Bottom of the lowest band, from local energies, in a rectangular lattice with plane group p2mm

A particle in the infinite continuum has H = −∇² + V, where

V = −3 C₁ − 3 C₂
C₁ = cos x cos y
C₂ = cos x cos 2y

The coordinates are the phases bᵢ·r of the cell's reciprocal basis, so ∇² = ∂x² + 0.75∂y², with energies in units of ħ²b₁²/2m. Reciprocal vectors G = (h, j) have integer entries, and |G|² = h² + 0.75j². Bound the least energy E₀, which is measured from V's mean.

Bounds are rounded outwards (lower ones down, upper ones up). Percentages come from the printed numbers.

Term by term, V ≥ v = −(3×1 + 3×1) = −6. To improve on E₀ ≥ −6, write H = (∇ + ∇S)†·(∇ + ∇S) + ε, with S real and periodic. Here ε = V + ∇²S − |∇S|² is the local energy of exp(−S). The first term is nonnegative and annihilates exp(−S), so min ε ≤ E₀ ≤ max ε (Barta).

Build S from C₁ and C₂. Each symmetrized wave C below has −∇²C = tC, so its coefficient in ∇Cᵢ·∇Cⱼ is that in CᵢCⱼ times (tᵢ + tⱼ − t)/2.

wave | t | size at most
C₁ | 1.75 | 1
C₂ | 4 | 1
C₃ = cos y | 0.75 | 1
C₄ = cos 2y | 3 | 1
C₅ = cos 2x | 4 | 1
C₆ = cos 2x cos y | 4.75 | 1
C₇ = cos 3y | 6.75 | 1
C₈ = cos 2x cos 2y | 7 | 1
C₉ = cos 2x cos 3y | 10.75 | 1
C₁₀ = cos 4y | 12 | 1
C₁₁ = cos 2x cos 4y | 16 | 1

C₁² = 1/4 + (1/4) C₄ + (1/4) C₅ + (1/4) C₈, so |∇C₁|² = 7/16 + (1/16) C₄ − (1/16) C₅ − (7/16) C₈
C₁C₂ = (1/4) C₃ + (1/4) C₆ + (1/4) C₇ + (1/4) C₉, so ∇C₁·∇C₂ = (5/8) C₃ + (1/8) C₆ − (1/8) C₇ − (5/8) C₉
C₂² = 1/4 + (1/4) C₅ + (1/4) C₁₀ + (1/4) C₁₁, so |∇C₂|² = 1 + (1/2) C₅ − (1/2) C₁₀ − C₁₁

For S = s₁C₁ + s₂C₂, ε has mean −0.4375 s₁² − s₂², and its terms include C₁ times −3 − 1.75 s₁ and C₂ times −3 − 4 s₂.

The coefficients −12/7 and −0.75 would make ∇²S cancel V. Tuned for a term-by-term estimate, S = −0.67 C₂ gives
ε = −0.4489 − 3 C₁ − 0.32 C₂ − 0.22445 C₅ + 0.22445 C₁₀ + 0.4489 C₁₁.
The waves add up to at most 4.218 in size, so E₀ ≥ −4.67.

Tuned for the true minimum, S = −C₁ − 0.4 C₂ gives
ε = −0.5975 − 1.25 C₁ − 1.4 C₂ − 0.5 C₃ − 0.0625 C₄ − 0.0175 C₅ − 0.1 C₆ + 0.1 C₇ + 0.4375 C₈ + 0.5 C₉ + 0.08 C₁₀ + 0.16 C₁₁.
Subdivision proves −2.86 ≤ ε ≤ 2.7 everywhere.

Since min ε is concave in S, it can be maximized numerically, and then proved by subdivision. The listed waves join S in order of their terms' sizes in the last ε above. The shortfall is measured from the upper end of −2.33721 ≤ E₀ ≤ −2.33720, which Ritz's method and a Schur complement give in 480 fully symmetric functions (the ground state is positive, so it has that symmetry).

waves in S | rounded coefficients of C₁, C₂ | E₀ ≥ | relative shortfall | time
C₁ and C₂ | −1.0, −0.41 | −2.86 | 22% | 24 ms
+ C₃, C₉ | −1.4, −0.23 | −2.49 | 6.5% | 51 ms
+ C₆, C₈, C₁₁ | −1.6, −0.27 | −2.46 | 5.3% | 70 ms
+ C₄, C₅, C₇, C₁₀ | −1.6, −0.20 | −2.405 | 2.9% | 0.1 s
+ 11 more from the previous row's ε | −1.3, −0.16 | −2.3434 | 0.27% | 0.5 s

Second-order perturbation theory gives −3²×(1/4)/1.75 − 3²×(1/4)/4 ≈ −1.848, which is provably too high, by about 21% of |E₀|.

Scale V by λ, and compare the first row's bound and relative shortfall with those of the Schur complement on the 7 functions of least t, which lowers λV among the rest to a floor proved afresh for each λ. Barta's bounds use the unrounded coefficients.

λ | E₀ at most | floor of λV | rounded coefficients in S | Barta | Schur
0.25 | −0.12458 | −1.5 | −0.38, −0.16 | −0.324 (160%) | −0.12554 (0.77%)
1 | −2.33720 | −6 | −1.0, −0.41 | −2.86 (22%) | −3.02 (29%)
4 | −16.20 | −24 | −2.3, −0.89 | −16.78 (3.6%) | −23.5 (45%)
16 | −79.98 | −96 | −4.8, −1.8 | −80.59 (0.76%) | −109.3 (37%)

Barta's bound is the higher only at λ = 1, 4 and 16.